Consistent marginals for the spin-(½, 3/2) Heisenberg bond-alternating chain with a field along z

Each cell n ∈ ℤ has spins aₙ and bₙ of lengths ½ and 3/2 (ħ = 1), and

H = Σₙ [aₙ·bₙ + 0.5 bₙ·aₙ₊₁ − 0.25 (aᶻₙ + bᶻₙ)].

Bound the ground-state energy per cell, e, by requiring a cluster's density matrix to look translation invariant.

Gaps and percentages come from the printed, rounded numbers.

On the consecutive sites b₁, a₂, b₂, sharing each term equally among its copies gives

K = a₂·b₂ + (1/2) b₁·a₂ − (1/4) aᶻ₂ − (1/8) (bᶻ₁ + bᶻ₂),

whose translates add up to H. The lowest sectors of K begin at −1.603 for total Sᶻ = ½ (7 states), −1.711 for 3/2 (5) and −1.8185 for 5/2 (3). The lowest is a root of 32λ³ + 20λ² − 59λ + 19. So e ≥ −1.8185 (bounds are verified and rounded outwards). Averaged over translations, the true state has the same reduced density matrix (marginal) on b₁ and b₂, and minimizing ⟨K⟩ under that condition raises the bound to −1.7959. To see what matters, each row below requires one more operator to have the same mean on all its copies in the cluster. Each was picked for its gain and simplicity, from up to 13 tried at that step.

operator | copies' means in the previous optimal density matrix | e ≥ | part of the full gain so far
bᶻₙ | 1.47, 1.36 | −1.7973 | 94%
(bᶻₙ)³ | 2.941, 2.927 | −1.7959 | 100%

The multipliers of these conditions add terms that cancel between translates. Rounded, they give the certificate

K′ = a₂·b₂ + 0.5 b₁·a₂ − 0.25 aᶻ₂ − 0.46 bᶻ₁ + 0.21 bᶻ₂ + 0.17 (bᶻ₁)³ − 0.17 (bᶻ₂)³.

On |3/2, ½, ½⟩, |3/2, −½, 3/2⟩, |½, ½, 3/2⟩ the matrix is [[0.4675, 0.5√3, 0], [0.5√3, −1.375, 0.25√3], [0, 0.25√3, 0.2825]]. The lowest sectors of K′ begin at −1.669 for total Sᶻ = ½, −1.792 for 3/2 and −1.7965 for 5/2. So e ≥ −1.7965. The last row's −1.7959 uses the multipliers before rounding, in a separate certificate.

On a₁…b₂, equal shares give −1.8485, and equal marginals on a₁b₁ and a₂b₂ give −1.7937.

operator | copies' means in the previous optimal density matrix | e ≥ | part of the full gain so far
aₙ·bₙ | −1.24, −0.99 | −1.7937 | 100%

Rounded, the multipliers of these conditions give

K″ = 0.1 a₁·b₁ + 0.9 a₂·b₂ + 0.5 b₁·a₂ − 0.125 aᶻ₁ − 0.125 aᶻ₂ − 0.125 bᶻ₁ − 0.125 bᶻ₂.

On |½, 3/2, ½, −½⟩, |½, 3/2, −½, ½⟩, |½, ½, ½, ½⟩, |½, ½, −½, 3/2⟩, |½, −½, ½, 3/2⟩, |−½, 3/2, ½, ½⟩, |−½, 3/2, −½, 3/2⟩, |−½, ½, ½, 3/2⟩ the matrix is [[−0.025, 0.9, 0, 0, 0, 0, 0, 0], [0.9, −0.775, 0.25√3, 0, 0, 0, 0, 0], [0, 0.25√3, 0.125, 0.45√3, 0, 0.05√3, 0, 0], [0, 0, 0.45√3, −1.025, 0.5, 0, 0.05√3, 0], [0, 0, 0, 0.5, 0.275, 0, 0, 0.1], [0, 0, 0.05√3, 0, 0, 0.275, 0.45√3, 0], [0, 0, 0, 0.05√3, 0, 0.45√3, −1.375, 0.25√3], [0, 0, 0, 0, 0.1, 0, 0.25√3, 0.525]]. The lowest sectors of K″ begin at −1.669 for total Sᶻ = 1, −1.79393 for 2 and −1.735 for 3. So e ≥ −1.7940. The last row's −1.7937 uses the multipliers before rounding, in a separate certificate.

Matrix-product states of bond dimension χ give e ≤ −1.7738 (χ = 2), −1.77564 (χ = 4) and −1.77572 (χ = 8 to 32). The best product state found has −1.37500, so the correlation energy is about 0.40072. The table's three lower bounds impose no condition, equal means for the terms of H, and equal marginals. The gap from the third to −1.77572 is given relative to the correlation energy.

best cluster tried of each length | states | no condition | terms of H | marginals | gap | time
b₁a₂b₂ | 32 | −1.8185 | −1.7973 | −1.7959 | 5.0% | 0.07 s
a₁…b₂ | 64 | −1.8485 | −1.7937 | −1.7937 | 4.5% | 0.1 s
b₁…b₃ | 256 | −1.801 | −1.7789 | −1.7778 | 0.52% | 0.3 s
a₁…b₃ | 512 | −1.817 | −1.7788 | −1.7777 | 0.49% | 0.5 s
a₁…a₄ | 1024 | −1.861 | −1.7779 | −1.77603 | 0.077% | 4 s

Hence −1.77603 ≤ e ≤ −1.77572. The lower bound comes from the marginals on a₁…a₄, by a separate certificate that is not printed. On a₁…a₄, operators outside H close 86% of the gap left at −1.7779.

uncertified mean | optimum on 3 spins | on 7 | trial state
aₙ·bₙ | −1.134 | −1.148 | −1.149
bₙ·aₙ₊₁ | −0.814 | −0.755 | −0.754
aᶻₙ | −0.329 | −0.339 | −0.340
bᶻₙ | 1.350 | 1.339 | 1.340
(bᶻₙ)³ | 2.900 | 2.873 | 2.875

The optimum has entropy 0.55 bits on b₁a₂b₂ but 0.63 on b₁, a drop that no translation-invariant state can have. On a₁…a₄ the drop is 0.094 bits.

With coefficient g on O = aᶻₙ + bᶻₙ, equal marginals within a₁…b₃ and freshly optimized trial states with χ ≤ 16 give:

g | e ≥ | e ≤ | product state | gap | ⟨O⟩ at the optimum | in the trial state
−0.125 | −1.6527 | −1.6507 | −1.2500 | 0.50% | 1.000 | 1.000
−0.25 | −1.7777 | −1.77572 | −1.37500 | 0.49% | 1.000 | 1.000
−0.375 | −1.9027 | −1.9007 | −1.5000 | 0.50% | 1.000 | 1.000
−0.5 | −2.0277 | −2.0257 | −1.6250 | 0.50% | 1.000 | 1.000
−0.75 | −2.2777 | −2.2757 | −1.8750 | 0.50% | 1.000 | 1.000